Two-electron density-matrix bounds for singlet m-benzyne (C₆H₄) with C5–H3 at 1.6 Å, (10e, 10o)

The model geometry, chosen for the singlet, is planar C2v, with these bond lengths in Å: C1–C2, C2–C3 1.35; C1–C6, C3–C4 1.36; C4–C5, C5–C6 1.39; C2–H1 1.07; C4–H2, C6–H4 1.08; C5–H3 1.08. Angles: C3–C4–C5 114°, C6–C5–C4 112°, H2–C4–C5 124°. From there C5–H3 is set to 1.6 Å, the pieces moving rigidly. H is the Coulomb Hamiltonian of 10 electrons in the 10 natural orbitals of a ¹A₁ CASSCF/6-31G solution, with 15 inner orbitals (9 a₁, 6 b₂) kept full. This finite model is defined by its integrals in double precision, and its lower bounds say nothing about the continuum.

Orbitals (C2v labels; main atomic weights):
1 (b₁): π(C–C); C1/C3 2p 38%, C4/C6 2p 31%, C2 2p 16%
2 (a₁): σ(C5–H3); H3 1s 47%, C5 2p 39%
3 (a₂): π(C3–C4, C1–C6); C4/C6 2p 57%, C1/C3 2p 43%
4 (b₁): π(C–C); C2 2p 34%, C5 2p 32%, C4/C6 2p 20%
5 (a₁): nonbonding; C1/C3 2p 82%, C1/C3 2s 10%
6 (b₂): nonbonding; C1/C3 2p 88%
7 (b₁): π*(C–C); C5 2p 39%, C2 2p 30%, C4/C6 2p 16%
8 (a₂): π*(C3–C4, C1–C6); C1/C3 2p 57%, C4/C6 2p 43%
9 (a₁): σ*(C5–H3); H3 1s 51%, C5 2p 33%
10 (b₁): π*(C–C); C4/C6 2p 33%, C1/C3 2p 33%, C2 2p 19%

The determinant Φ with occupations |2222200000⟩ lies at −229.1637 hartree. E is H's lowest singlet eigenvalue, in millihartree (mEh) from there, and −E will be called the correlation energy. How closely does each positivity condition bound E, and what does it forbid?

Energy bounds are rounded outwards (lower ones down, upper ones up). The gaps and percentages that follow come from the printed numbers, and are rounded down where marked ≥.

⟨H⟩ is linear in the one- and two-electron density matrices (the moments), so its minimum under conditions that every state obeys is a lower bound, here certified in interval arithmetic. The minimizing moments are called the optimum. With annihilators a, occupations n = a†a and their total N, ⟨B†B⟩ ≥ 0 for any linear combination B of monomials aa (D), a†a† (Q) or a†a (G). For aaa (T1) or a†aa (T2), the three-electron terms cancel in ⟨B†B + BB†⟩ ≥ 0. The moments are spin-invariant, and obey the sum rules ⟨X(N − 10)⟩ = ⟨XS_z⟩ = 0 for X = 1 or a†a. So the 10 electrons form 15 singlet and 30 triplet pairs, as do the 10 holes. The 737 distinct moments fill blocks of these sizes.
operators | A₁ | A₂ | B₁ | B₂
D, Q, spin 0 | 20 | 10 | 14 | 11
D, Q, spin 1 | 10 | 10 | 14 | 11
G, spin 0 | 30 | 20 | 28 | 22
G, spin 1 | 30 | 20 | 28 | 22
T1, spin 1/2 | 87 | 78 | 88 | 77
T1, spin 3/2 | 30 | 30 | 26 | 34
T2, spin 1/2 | 264 | 236 | 268 | 232
T2, spin 3/2 | 117 | 108 | 114 | 111

H couples Φ by V = 168 mEh to a function with occupations |2222020000⟩ that lies Δ = 507 above it, so those two alone reach about Δ/2 − √(V² + Δ²/4) = −51. Full CI (4,960 ¹A₁ functions) gives a state Ψ with the leading weights |2222200000⟩ 0.791, |2222020000⟩ 0.051, |2022200020⟩ 0.030, |2220202000⟩ 0.019, |2211201100⟩ 0.017, |2202200200⟩ 0.017 and occupations 1.959, 1.917, 1.910, 1.903, 1.852, 0.145, 0.100, 0.090, 0.084, 0.039. Ψ proves E ≤ −180.54 and is numerically exact, so a lower bound's gap to that is its own slack. Among cheaper upper bounds, CISD (100 functions) gives −155, CISDT (526 functions) gives −157 and CISDTQ (1,703 functions) gives −178.58.

In the ladder, Pauli caps each spin orbital at one electron. An eigenvalue is the least value of a condition's mean square over B with coefficients of norm 1, and the last column has those below −10⁻⁵ of the next two conditions, at each optimum.
conditions | E ≥ | gap | gap over −E | seconds | eigenvalues
D | −5221 | 5040.46 | 2792% | 0.2 | Q −4.0, G −20
D+Pauli | −3865 | 3684.46 | 2041% | 0.2 | Q −1.0, G −7.3
DQ | −2564 | 2383.46 | 1320% | 0.2 | G −4.0, T1 −0.50
DG | −220.9 | 40.36 | 22% | 0.3 | Q −0.062, T1 −0.064
DQG | −215.4 | 34.86 | 19% | 0.3 | T1 −0.025, T2 −0.036
DQG+T1 | −196.04 | 15.50 | 8.6% | 0.8 | T2 −0.013
DQG+T2 | −183.19 | 2.65 | 1.5% | 6.7 | T1 −0.00007
DQG+T1+T2 | −183.18 | 2.64 | 1.5% | 7.3 | –

D alone lets orbital 2 [σ(C5–H3)] hold 4.52 electrons, and Pauli closes 27% of the D gap.

The D+Pauli optimum violates Q, for example on orbital 5 [nonbonding]. For B = a†₅↑a†₅↓, B†B = (1−n₅↑)(1−n₅↓) = 1 − n₅↑ − n₅↓ + n₅↑n₅↓ has the mean 0.063 in Ψ, but −0.938 in that optimum. In all, Q closes 35% of the D+Pauli gap. Imposing this inequality alone gives E ≥ −3813, or 4.0% of the gain from Q.

The DQ optimum violates G, for example on orbitals 2 [σ(C5–H3)], 5 [nonbonding] and 8 [π*(C3–C4, C1–C6)]. Take B₁ = a†₅↑a₈↓ and B₂ = a†₂↑a₈↓.
rounded mean of | Ψ | DQ
B₁†B₁ = (1−n₅↑)n₈↓ = n₈↓ − n₅↑n₈↓ | 0.007 | −0.224
B₂†B₂ = (1−n₂↑)n₈↓ = n₈↓ − n₂↑n₈↓ | 0.002 | −0.291
B₁†B₂ = −n₈↓a†₂↑a₅↑ | 0.000 | 0.757
The last column's −0.291 for B₂ is already impossible, and the cross term makes it worse. For B = B₁ − B₂, ⟨B†B⟩ = −0.224 − 0.291 − 2×0.757 = −2.029, against 0.009 in Ψ. In all, G closes 99% of the DQ gap. Imposing this 2×2 block alone gains next to nothing. All of G on these 3 orbitals gives E ≥ −2560, or 0.2% of the gain from G.

The DG optimum violates Q, for example on orbitals 3 [π(C3–C4, C1–C6)] and 5, 6 [nonbonding]. Take B₁ = a†₆↑a†₆↓, B₂ = a†₅↑a†₅↓ and B₃ = a†₃↑a†₃↓.
rounded mean of | Ψ | DG
B₁†B₁ = (1−n₆↑)(1−n₆↓) = 1 − n₆↑ − n₆↓ + n₆↑n₆↓ | 0.917 | 0.909
B₂†B₂ = (1−n₅↑)(1−n₅↓) = 1 − n₅↑ − n₅↓ + n₅↑n₅↓ | 0.063 | 0.056
B₃†B₃ = (1−n₃↑)(1−n₃↓) = 1 − n₃↑ − n₃↓ + n₃↑n₃↓ | 0.023 | 0.020
B₁†B₂ = a₆↓a₆↑a†₅↑a†₅↓ = a†₅↑a†₅↓a₆↓a₆↑ | −0.237 | −0.236
B₁†B₃ = a₆↓a₆↑a†₃↑a†₃↓ = a†₃↑a†₃↓a₆↓a₆↑ | −0.007 | −0.064
B₂†B₃ = a₅↓a₅↑a†₃↑a†₃↓ = a†₃↑a†₃↓a₅↓a₅↑ | 0.004 | −0.015
For B = B₁ + 3B₂ + 2B₃, the last column gives ⟨B†B⟩ = 0.909 + 9×0.056 + 4×0.020 − 6×0.236 − 4×0.064 − 12×0.015 = −0.359, against 0.174 in Ψ. In all, Q closes 14% of the DG gap. Imposing this 3×3 block alone gives E ≥ −220.6, or 5.5% of the gain from Q. All of Q on these 3 orbitals gives E ≥ −220.6, or 5.5% of that gain.

The DQG optimum violates T1, for example on orbitals 2 [σ(C5–H3)], 7 [π*(C–C)] and 9 [σ*(C5–H3)]. For B = a₉↑a₇↑a₂↓ (braces are anticommutators), {B†, B} = n₂↓n₇↑n₉↑ + (1−n₂↓)(1−n₇↑)(1−n₉↑) = 1 − n₂↓ − n₇↑ − n₉↑ + n₂↓n₇↑ + n₂↓n₉↑ + n₇↑n₉↑ has the mean 0.001 in Ψ, but −0.005 in that optimum. In all, T1 closes 56% of the DQG gap. Imposing this inequality alone gains next to nothing. All of T1 on these 3 orbitals gives E ≥ −215.2, or 1.0% of the gain from T1.

The DQG optimum violates T2, for example on orbitals 2 [σ(C5–H3)], 3 [π(C3–C4, C1–C6)] and 9 [σ*(C5–H3)]. Take B₁ = a†₃↑a₉↑a₂↑ and B₂ = a†₃↓a₉↓a₂↑.
rounded mean of | Ψ | DQG
{B₁†, B₁} = n₂↑(1−n₃↑)n₉↑ + (1−n₂↑)n₃↑(1−n₉↑) = n₃↑ − n₂↑n₃↑ + n₂↑n₉↑ − n₃↑n₉↑ | 0.002 | 0.000
{B₂†, B₂} = n₂↑(1−n₃↓)n₉↓ + (1−n₂↑)n₃↓(1−n₉↓) | 0.003 | −0.001
{B₁†, B₂} = −[n₂↑ + (1−n₂↑)]a†₃↓a†₉↑a₉↓a₃↑ = −a†₃↓a†₉↑a₉↓a₃↑ | 0.000 | −0.004
The last column's −0.001 for B₂ is already impossible, and the cross term makes it worse. For B = B₁ + B₂, ⟨B†B + BB†⟩ = 0.000 − 0.001 − 2×0.004 = −0.009, against 0.005 in Ψ. In all, T2 closes 92% of the DQG gap. Imposing this 2×2 block alone gains next to nothing. All of T2 on these 3 orbitals gains next to nothing.

The DQG+T1 optimum violates T2, for example on orbitals 1 [π(C–C)], 2 [σ(C5–H3)], 3 [π(C3–C4, C1–C6)], 5, 6 [nonbonding] and 9 [σ*(C5–H3)]. Take B₁ = a†₆↓a₅↑a₂↑, B₂ = a†₆↓a₉↑a₅↑, B₃ = a†₁↓a₃↑a₂↑ and B₄ = a†₆↓a₉↑a₂↑, with {B₂†, B₃} = 0.
rounded mean of | Ψ | DQG+T1
{B₁†, B₁} = n₂↑n₅↑(1−n₆↓) + (1−n₂↑)(1−n₅↑)n₆↓ = n₆↓ + n₂↑n₅↑ − n₂↑n₆↓ − n₅↑n₆↓ | 0.881966 | 0.885571
{B₂†, B₂} = n₅↑(1−n₆↓)n₉↑ + (1−n₅↑)n₆↓(1−n₉↑) | 0.098152 | 0.084046
{B₃†, B₃} = (1−n₁↓)n₂↑n₃↑ + n₁↓(1−n₂↑)(1−n₃↑) | 0.014575 | 0.015118
{B₄†, B₄} = n₂↑(1−n₆↓)n₉↑ + (1−n₂↑)n₆↓(1−n₉↑) | 0.002794 | 0.000772
{B₁†, B₂} = −[n₅↑(1−n₆↓) − (1−n₅↑)n₆↓]a†₂↑a₉↑ = −(n₅↑ − n₆↓)a†₂↑a₉↑ | 0.000544 | 0.003014
{B₁†, B₃} = [n₂↑ + (1−n₂↑)]a†₁↓a†₅↑a₆↓a₃↑ = a†₁↓a†₅↑a₆↓a₃↑ | −0.000663 | −0.001393
{B₁†, B₄} = [n₂↑(1−n₆↓) − (1−n₂↑)n₆↓]a†₅↑a₉↑ = (n₂↑ − n₆↓)a†₅↑a₉↑ | −0.000997 | 0.009700
{B₂†, B₄} = [(1−n₆↓)n₉↑ − n₆↓(1−n₉↑)]a†₅↑a₂↑ = −(n₆↓ − n₉↑)a†₅↑a₂↑ | −0.009577 | −0.007369
{B₃†, B₄} = [n₂↑ + (1−n₂↑)]a†₃↑a†₆↓a₉↑a₁↓ = a†₃↑a†₆↓a₉↑a₁↓ | 0.000177 | 0.000670
For B = B₁ − 7B₂ + 3B₃ − 75B₄, the last column gives ⟨B†B + BB†⟩ = 0.885571 + 49×0.084046 + 9×0.015118 + 5625×0.000772 − 14×0.003014 − 6×0.001393 − 150×0.009700 − 1050×0.007369 − 450×0.000670 = −0.062117, against 11.541295 in Ψ. In all, T2 closes 83% of the DQG+T1 gap. Imposing this 4×4 block alone gains next to nothing. All of T2 on these 6 orbitals gains next to nothing.

The optima's moments, here and above, are uncertified. In this selection, n with no arrow counts both spins, and S is an orbital's spin.
rounded mean of | Ψ | DQG+T1+T2 | DQG+T1 | DQG | DQ
n₁ | 1.959 | 1.957 | 1.956 | 1.943 | 1.000
n₂ | 1.917 | 1.916 | 1.911 | 1.909 | 1.000
n₃ | 1.910 | 1.905 | 1.892 | 1.890 | 1.000
n₄ | 1.903 | 1.899 | 1.891 | 1.886 | 1.000
n₅ | 1.852 | 1.848 | 1.833 | 1.830 | 1.000
n₆ | 0.145 | 0.149 | 0.162 | 0.164 | 1.000
n₇ | 0.100 | 0.105 | 0.119 | 0.122 | 1.000
n₈ | 0.090 | 0.094 | 0.102 | 0.104 | 1.000
n₉ | 0.084 | 0.086 | 0.093 | 0.095 | 1.000
n₁₀ | 0.039 | 0.041 | 0.041 | 0.055 | 1.000
a†₆↑a†₆↓a₅↓a₅↑ | −0.237 | −0.237 | −0.244 | −0.236 | 0.000
a†₉↑a†₉↓a₂↓a₂↑ | −0.187 | −0.187 | −0.187 | −0.188 | 0.000
a†₇↑a†₇↓a₄↓a₄↑ | −0.144 | −0.146 | −0.149 | −0.149 | −0.607
S₃·S₇ | −0.020 | −0.021 | −0.025 | −0.021 | −0.001
S₄·S₈ | −0.019 | −0.020 | −0.023 | −0.021 | 0.000

So −183.18 ≤ E ≤ −180.54. CISD provably holds at least 155/215.4 ≥ 71.9% of the correlation energy by DQG, and 155/183.18 ≥ 84.6% by DQG+T1+T2.